A ground-state mean from energy bounds: the transverse-field Ising model on an infinite decorated chain of three sites per cell

Each site has a spin ½ with Pauli matrices X, Y, Z, and a string is a product of these. H is the sum of h over all shifts of the site numbers by multiples of 3. Its ground-state energy is e₀ for each copy of h. Enclose ⟨O⟩ in any ground state that those shifts leave unchanged, for
  (a) h = −2Z₁Z₂ − 2Z₁Z₃ − 3Z₁Z₄ − 3Z₂Z₄ − Z₂Z₆ − 2Z₃Z₄ − X₁ − 2X₂ − X₃
    O = X₃
  (b) h = −4Z₁Z₂ − 4Z₁Z₃ − Z₁Z₄ − 4Z₂Z₄ − Z₂Z₆ − Z₃Z₄ − X₁ − 2X₂ − 5X₃
    O = X₁ + X₂ + X₃
  (c) h = −3Z₁Z₂ − Z₁Z₃ − Z₁Z₄ − 3Z₂Z₄ − Z₂Z₆ − Z₃Z₄ − 2X₁ − X₂ − 2X₃
    O = Z₁Z₂ + Z₁Z₃ + Z₁Z₄ + Z₂Z₄ + Z₂Z₆ + Z₃Z₄

Bounds are rounded outwards (lower ones down, upper ones up). Percentages come from the rounded numbers as printed.

(a) For an upper bound, take the state (unnormalized, with Z = 1 on ↑), repeated every three sites:
  |↑↓↓⟩ + |↓↑↓⟩ + 7|↓↓↓⟩ on sites 2, 3 and 4, with ⟨X₂⟩ = ⟨X₃⟩ = 14/51, ⟨Z₂⟩ = ⟨Z₃⟩ = −49/51, ⟨X₄⟩ = 0, ⟨Z₄⟩ = −1, ⟨Z₂Z₄⟩ = ⟨Z₃Z₄⟩ = 49/51
A term's mean is the product of its parts' means in the blocks. This gives ⟨h⟩ = −2·(−1)·(−49/51) − 2·(−1)·(−49/51) − 3·(−1)·(−1) − 3·(49/51) − (−49/51)·(−49/51) − 2·(49/51) − 2·(14/51) − 14/51 ≤ −13.3936.

From here on, consider only states that H's shifts leave unchanged, so that a string and its shifts have the same mean. If K = h + λO has ⟨K⟩ ≥ L in every such state, then in a ground state λ⟨O⟩ is at least L minus the trial energy.

For λ = 1, K = −2Z₁Z₂ − 2Z₁Z₃ − 3Z₁Z₄ − 3Z₂Z₄ − Z₂Z₆ − 2Z₃Z₄ − X₁ − 2X₂. On any set of mutually anticommuting strings P, Σ⟨P⟩² ≤ 1, because the operator Σ⟨P⟩P has the mean Σ⟨P⟩² and squares to that same number. These inequalities can be added with weights. The weighted sets
  2 × {Z₁Z₂, X₂}
  2 × {Z₁Z₃, X₁}
  3 × {Z₁Z₄, X₁}
  3 × {Z₂Z₄, X₂}
  2 × {Z₃Z₄, X₄}
  1 × {Z₂Z₆, X₂}
add up to 2⟨Z₁Z₂⟩² + 2⟨Z₁Z₃⟩² + 3⟨Z₁Z₄⟩² + 3⟨Z₂Z₄⟩² + ⟨Z₂Z₆⟩² + 2⟨Z₃Z₄⟩² + 7⟨X₁⟩² + 6⟨X₂⟩² ≤ 13. By Cauchy–Schwarz, with each squared coupling divided by its coefficient in that sum,
  ⟨K⟩² ≤ 13·(4/2 + 4/2 + 9/3 + 9/3 + 1 + 4/2 + 1/7 + 4/6) = 3770/21,
so ⟨O⟩ ≥ (−√(3770/21) + 13.3936) ≥ −0.006.

For λ = −3/2, K = −2Z₁Z₂ − 2Z₁Z₃ − 3Z₁Z₄ − 3Z₂Z₄ − Z₂Z₆ − 2Z₃Z₄ − X₁ − 2X₂ − (5/2)X₃. The weighted sets
  2 × {Z₁Z₂, X₂}
  2 × {Z₁Z₃, X₃}
  3 × {Z₁Z₄, X₁}
  3 × {Z₂Z₄, X₂}
  2 × {Z₃Z₄, X₃}
  1 × {Z₂Z₆, X₆}
add up to 2⟨Z₁Z₂⟩² + 2⟨Z₁Z₃⟩² + 3⟨Z₁Z₄⟩² + 3⟨Z₂Z₄⟩² + ⟨Z₂Z₆⟩² + 2⟨Z₃Z₄⟩² + 3⟨X₁⟩² + 5⟨X₂⟩² + 5⟨X₃⟩² ≤ 13. By Cauchy–Schwarz,
  ⟨K⟩² ≤ 13·(4/2 + 4/2 + 9/3 + 9/3 + 1 + 4/2 + 1/3 + 4/5 + (25/4)/5) = 11999/60,
so ⟨O⟩ ≤ (√(11999/60) − 13.3936)/(3/2) ≤ 0.499.

Hence −0.006 ≤ ⟨O⟩ ≤ 0.499, which is 25% of [−1, 1]. Numerically (uncertified, on a ring of 12 sites) ⟨O⟩ ≈ 0.199.

(b) For an upper bound, take these blocks side by side, repeated every three sites:
  |↓↑⟩ + 3|↓↓⟩ on sites 1 and 3, with ⟨X₁⟩ = 0, ⟨Z₁⟩ = −1, ⟨X₃⟩ = 3/5, ⟨Z₃⟩ = −4/5, ⟨Z₁Z₃⟩ = 4/5
  |↑⟩ + 7|↓⟩ on site 2, with ⟨X₂⟩ = 7/25, ⟨Z₂⟩ = −24/25
This gives ⟨h⟩ = −4·(−1)·(−24/25) − 4·(4/5) − (−1)·(−1) − 4·(−24/25)·(−1) − (−24/25)·(−4/5) − (−4/5)·(−1) − 2·(7/25) − 5·(3/5) = −17.008.

For λ = 1, K = −4Z₁Z₂ − 4Z₁Z₃ − Z₁Z₄ − 4Z₂Z₄ − Z₂Z₆ − Z₃Z₄ − X₂ − 4X₃. The weighted sets
  4 × {Z₁Z₂, X₂}
  5 × {Z₁Z₃, X₃}
  1 × {Z₁Z₄}
  4 × {Z₂Z₄, X₂}
  1 × {Z₃Z₄, X₃}
  1 × {Z₂Z₆, X₆}
add up to 4⟨Z₁Z₂⟩² + 5⟨Z₁Z₃⟩² + ⟨Z₁Z₄⟩² + 4⟨Z₂Z₄⟩² + ⟨Z₂Z₆⟩² + ⟨Z₃Z₄⟩² + 8⟨X₂⟩² + 7⟨X₃⟩² ≤ 16. By Cauchy–Schwarz,
  ⟨K⟩² ≤ 16·(16/4 + 16/5 + 1 + 16/4 + 1 + 1 + 1/8 + 16/7) = 9302/35,
so ⟨O⟩ ≥ (−√(9302/35) + 17.008) ≥ 0.705.

For λ = −3/2, K = −4Z₁Z₂ − 4Z₁Z₃ − Z₁Z₄ − 4Z₂Z₄ − Z₂Z₆ − Z₃Z₄ − (5/2)X₁ − (7/2)X₂ − (13/2)X₃. The weighted sets
  2 × {Z₁Z₂, X₁}
  1 × {Z₁Z₂, X₂}
  4 × {Z₁Z₃, X₃}
  1 × {Z₁Z₄, X₁}
  3 × {Z₂Z₄, X₂}
  1 × {Z₃Z₄, X₃}
  1 × {Z₂Z₆, X₆}
add up to 3⟨Z₁Z₂⟩² + 4⟨Z₁Z₃⟩² + ⟨Z₁Z₄⟩² + 3⟨Z₂Z₄⟩² + ⟨Z₂Z₆⟩² + ⟨Z₃Z₄⟩² + 3⟨X₁⟩² + 4⟨X₂⟩² + 6⟨X₃⟩² ≤ 13. By Cauchy–Schwarz,
  ⟨K⟩² ≤ 13·(16/3 + 16/4 + 1 + 16/3 + 1 + 1 + (25/4)/3 + (49/4)/4 + (169/4)/6) = 18629/48,
so ⟨O⟩ ≤ (√(18629/48) − 17.008)/(3/2) ≤ 1.795.

Hence 0.705 ≤ ⟨O⟩ ≤ 1.795, which is 18% of [−3, 3]. Numerically ⟨O⟩ ≈ 0.944.

(c) For an upper bound, take these blocks side by side, repeated every three sites:
  |↑↓⟩ + |↓↑⟩ + 7|↓↓⟩ on sites 1 and 2, with ⟨X₁⟩ = ⟨X₂⟩ = 14/51, ⟨Z₁⟩ = ⟨Z₂⟩ = −49/51, ⟨Z₁Z₂⟩ = 47/51
  |↑⟩ + 3|↓⟩ on site 3, with ⟨X₃⟩ = 3/5, ⟨Z₃⟩ = −4/5
This gives ⟨h⟩ = −3·(47/51) − (−49/51)·(−4/5) − (−49/51)·(−49/51) − 3·(−49/51)·(−49/51) − (−49/51)·(−4/5) − (−4/5)·(−49/51) − 2·(14/51) − 14/51 − 2·(3/5) ≤ −10.7865.

For λ = 1/2, K = −(5/2)Z₁Z₂ − (1/2)Z₁Z₃ − (1/2)Z₁Z₄ − (5/2)Z₂Z₄ − (1/2)Z₂Z₆ − (1/2)Z₃Z₄ − 2X₁ − X₂ − 2X₃. The weighted sets
  10 × {Z₁Z₂, X₁}
  3 × {Z₁Z₃, X₃}
  2 × {Z₁Z₄, X₁}
  7 × {Z₂Z₄, X₂}
  3 × {Z₂Z₄, X₄}
  3 × {Z₃Z₄, X₃}
  3 × {Z₂Z₆, X₆}
add up to 10⟨Z₁Z₂⟩² + 3⟨Z₁Z₃⟩² + 2⟨Z₁Z₄⟩² + 10⟨Z₂Z₄⟩² + 3⟨Z₂Z₆⟩² + 3⟨Z₃Z₄⟩² + 15⟨X₁⟩² + 7⟨X₂⟩² + 9⟨X₃⟩² ≤ 31. By Cauchy–Schwarz,
  ⟨K⟩² ≤ 31·((25/4)/10 + (1/4)/3 + (1/4)/2 + (25/4)/10 + (1/4)/3 + (1/4)/3 + 4/15 + 1/7 + 4/9) = 193657/2520,
so ⟨O⟩ ≥ (−√(193657/2520) + 10.7865)/(1/2) ≥ 4.040.

For λ = −3, K = −6Z₁Z₂ − 4Z₁Z₃ − 4Z₁Z₄ − 6Z₂Z₄ − 4Z₂Z₆ − 4Z₃Z₄ − 2X₁ − X₂ − 2X₃. The weighted sets
  3 × {Z₁Z₂, X₁}
  2 × {Z₁Z₃, X₃}
  2 × {Z₁Z₄, X₁}
  3 × {Z₂Z₄, X₂}
  2 × {Z₃Z₄, X₃}
  2 × {Z₂Z₆, X₆}
add up to 3⟨Z₁Z₂⟩² + 2⟨Z₁Z₃⟩² + 2⟨Z₁Z₄⟩² + 3⟨Z₂Z₄⟩² + 2⟨Z₂Z₆⟩² + 2⟨Z₃Z₄⟩² + 5⟨X₁⟩² + 3⟨X₂⟩² + 6⟨X₃⟩² ≤ 14. By Cauchy–Schwarz,
  ⟨K⟩² ≤ 14·(36/3 + 16/2 + 16/2 + 36/3 + 16/2 + 16/2 + 4/5 + 1/3 + 4/6) = 4046/5,
so ⟨O⟩ ≤ (√(4046/5) − 10.7865)/3 ≤ 5.887.

Hence 4.040 ≤ ⟨O⟩ ≤ 5.887, which is 15% of [−6, 6]. Numerically ⟨O⟩ ≈ 5.328.